Contact forces on a line: energy bounds for ABCD with masses 4 : 3 : 6 : 3

Particles on a continuous line, at zero total momentum, have H = Σpᵢ²/2mᵢ − Σgᵢⱼ δ(xᵢ − xⱼ), with ħ = 1, masses m_A = 4, m_B = 3, m_C = 6 and m_D = 3, and couplings g_AB = 4, g_AC = 3, g_AD = 1, g_BC = 2, g_BD = 4 and g_CD = 2. Bound the bottom E of the spectrum of ABCD, and test its stability.

Bounds given as decimals are rounded outwards (lower ones down, upper ones up), and decimal values of ε down. Percentages come from the printed numbers.

Pairs. If the kinetic energy is shared out as Σaᵢⱼpᵢⱼ², with pᵢⱼ conjugate to xᵢ − xⱼ, each attractive pair contributes at least −g²/4a. With μ the reduced mass, the naive a = 1/(6μ) drops the pairs' overall motion, and Hall and Post's a = (mᵢ + mⱼ)/(2μΣm) does not. Their optimized version also mixes spectators' momenta into each pᵢⱼ (particles are numbered alphabetically). Percentages are gaps to the best upper bound, relative to its size.
The attractive pairs AB, AC, AD, BC, BD and CD get a = (7/72, 5/72, 7/72, 1/12, 1/9, 1/12) and E ≥ −288/7 − 162/5 − 18/7 − 12 − 36 − 12 = −4764/35 (98%), or a = (49/384, 25/192, 49/384, 9/64, 1/8, 9/64) and E ≥ −1536/49 − 432/25 − 96/49 − 64/9 − 32 − 64/9 ≥ −96.81 (41%). With p₁₂ = (p₁ − p₂)/2 + (1/14)p₃ − (1/21)p₄, p₁₃ = (p₁ − p₃)/2 + (1/74)p₂ − (5/74)p₄, p₁₄ = (p₁ − p₄)/2 + (5/56)p₂ + (1/8)p₃, p₂₃ = (p₂ − p₃)/2 − (5/86)p₁ − (1/86)p₄, p₂₄ = (p₂ − p₄)/2 + (7/52)p₁ + (1/13)p₃ and p₃₄ = (p₃ − p₄)/2 + (19/102)p₁ + (3/34)p₂, the shares can be a = (0.19125, 0.13564, 0.054411, 0.095532, 0.21229, 0.10722), rounded down, and E ≥ −80.74 (17%).

Orderings. Cut space into the orderings of the particles, and split each contact's g into shares y and y′ for the two orderings that meet there. In one ordering, give the particles numbers u that step up by y from left to right. Completing the squares |∂ᵢΨ + 2mᵢuᵢΨ|², with Σmu shifted to 0, absorbs those shares and leaves the energy ε = −2[Σmu² − (Σmu)²/Σm], so E ≥ min ε. One choice is y = g/2. Another is Barta's, 2mᵢuᵢ = −∂ᵢ ln ψ for ψ = exp(−Σκᵢⱼ|xᵢ − xⱼ|) with κ = μg, and then ε is ψ's local energy. Mirror images are counted together.
Here κ = 48/7 (AB), 36/5 (AC), 12/7 (AD), 4 (BC), 6 (BD) and 4 (CD).
ordering | ε for y = g/2 | 2mu from ψ | its ε
ABCD | −66 | −552/35, −22/7, 36/5, 82/7 | −59.93
ABDC | −132 | −552/35, −22/7, 26/7, 76/5 | −54.30
ACBD | −147/2 | −552/35, −4/5, 34/7, 82/7 | −57.95
ACDB | −147/2 | −552/35, −4/5, −2/7, 118/7 | −78.52
ADBC | −147/2 | −552/35, −58/7, 62/7, 76/5 | −74.87
ADCB | −51/2 | −552/35, −58/7, 36/5, 118/7 | −94.22
BACD | −2391/32 | −118/7, −72/35, 36/5, 82/7 | −75.09
BADC | −1599/32 | −118/7, −72/35, 26/7, 76/5 | −69.45
BCAD | −303/8 | −118/7, −36/5, 432/35, 82/7 | −93.60
BDAC | −66 | −118/7, 2/7, 48/35, 76/5 | −66.87
CABD | −1095/8 | −76/5, −48/35, 34/7, 82/7 | −46.30
CBAD | −2247/32 | −76/5, −62/7, 432/35, 82/7 | −74.25
Halving is limited by CABD, where u = (0, 3/2, 7/2, 11/2) and E ≥ −2[273/2 − 33²/16] = −1095/8 (99%). Barta's choice is limited by ADCB, and gives E ≥ −94.22 (37%).

Best shares. Maximizing min ε, with y + y′ ≥ g at each contact, is a convex problem, whose solution is rounded here. The last column compares its multipliers with the orderings' probabilities in the best one-term trial state, each rounded so that they add up to 1.
ordering | y | ε | probability
ABCD | 1.791, 1.044, 1.391 | −69.19 | 0.093 / 0.096
ABDC | 1.542, 1.463, 0.609 | −69.20 | 0.067 / 0.072
ACBD | 1.854, 0.956, 1.537 | −69.20 | 0.100 / 0.106
ACDB | 1.699, 0.314, 2.463 | −69.19 | 0.088 / 0.080
ADBC | 0.518, 2.537, 0.164 | −69.21 | 0.063 / 0.063
ADCB | 0.585, 1.686, 1.836 | −69.23 | 0.071 / 0.063
BACD | 2.209, 1.104, 1.174 | −69.21 | 0.103 / 0.096
BADC | 2.458, 0.806, 0.826 | −69.19 | 0.071 / 0.072
BCAD | 1.777, 1.896, 0.415 | −69.21 | 0.094 / 0.083
BDAC | 2.661, 0.194, 1.301 | −69.22 | 0.078 / 0.080
CABD | 1.146, 1.412, 1.339 | −69.20 | 0.091 / 0.106
CBAD | 0.223, 2.588, 0.482 | −69.22 | 0.081 / 0.083
So E ≥ −69.23, and with six decimals in y, E ≥ −69.21 (0.55%, 0.1 s).

Upper bounds. The state exp(−Σ c × gap between neighbours) is continuous if each rate c depends only on the two groups that the gap separates, and an ordering then has weight Π1/c, as does its mirror image.
Barta's ψ has c = 552/35 (A|BCD), 118/7 (B|ACD), 76/5 (C|ABD), 82/7 (D|ABC), 662/35 (AB|CD), 116/7 (AC|BD) and 842/35 (AD|BC), and the weighted mean of its unrounded ε gives E ≤ −68.16. Rates (16, 16, 16, 12, 20, 18, 23) give −68.53, and a sum of six such terms gives −68.83 (3.9 s).

Result. The same method bounds the fragments, whose energies are the break-up thresholds. For the whole cluster, −69.21 ≤ E ≤ −68.83. The thresholds obey E(ABC) ≥ −37.03, E(ABD) ≥ −32.00, E(BCD) ≥ −26.01 and E(BD) + E(AC) ≥ −22.80, and the rest are no lower than the last, so ABCD is stable by at least 31.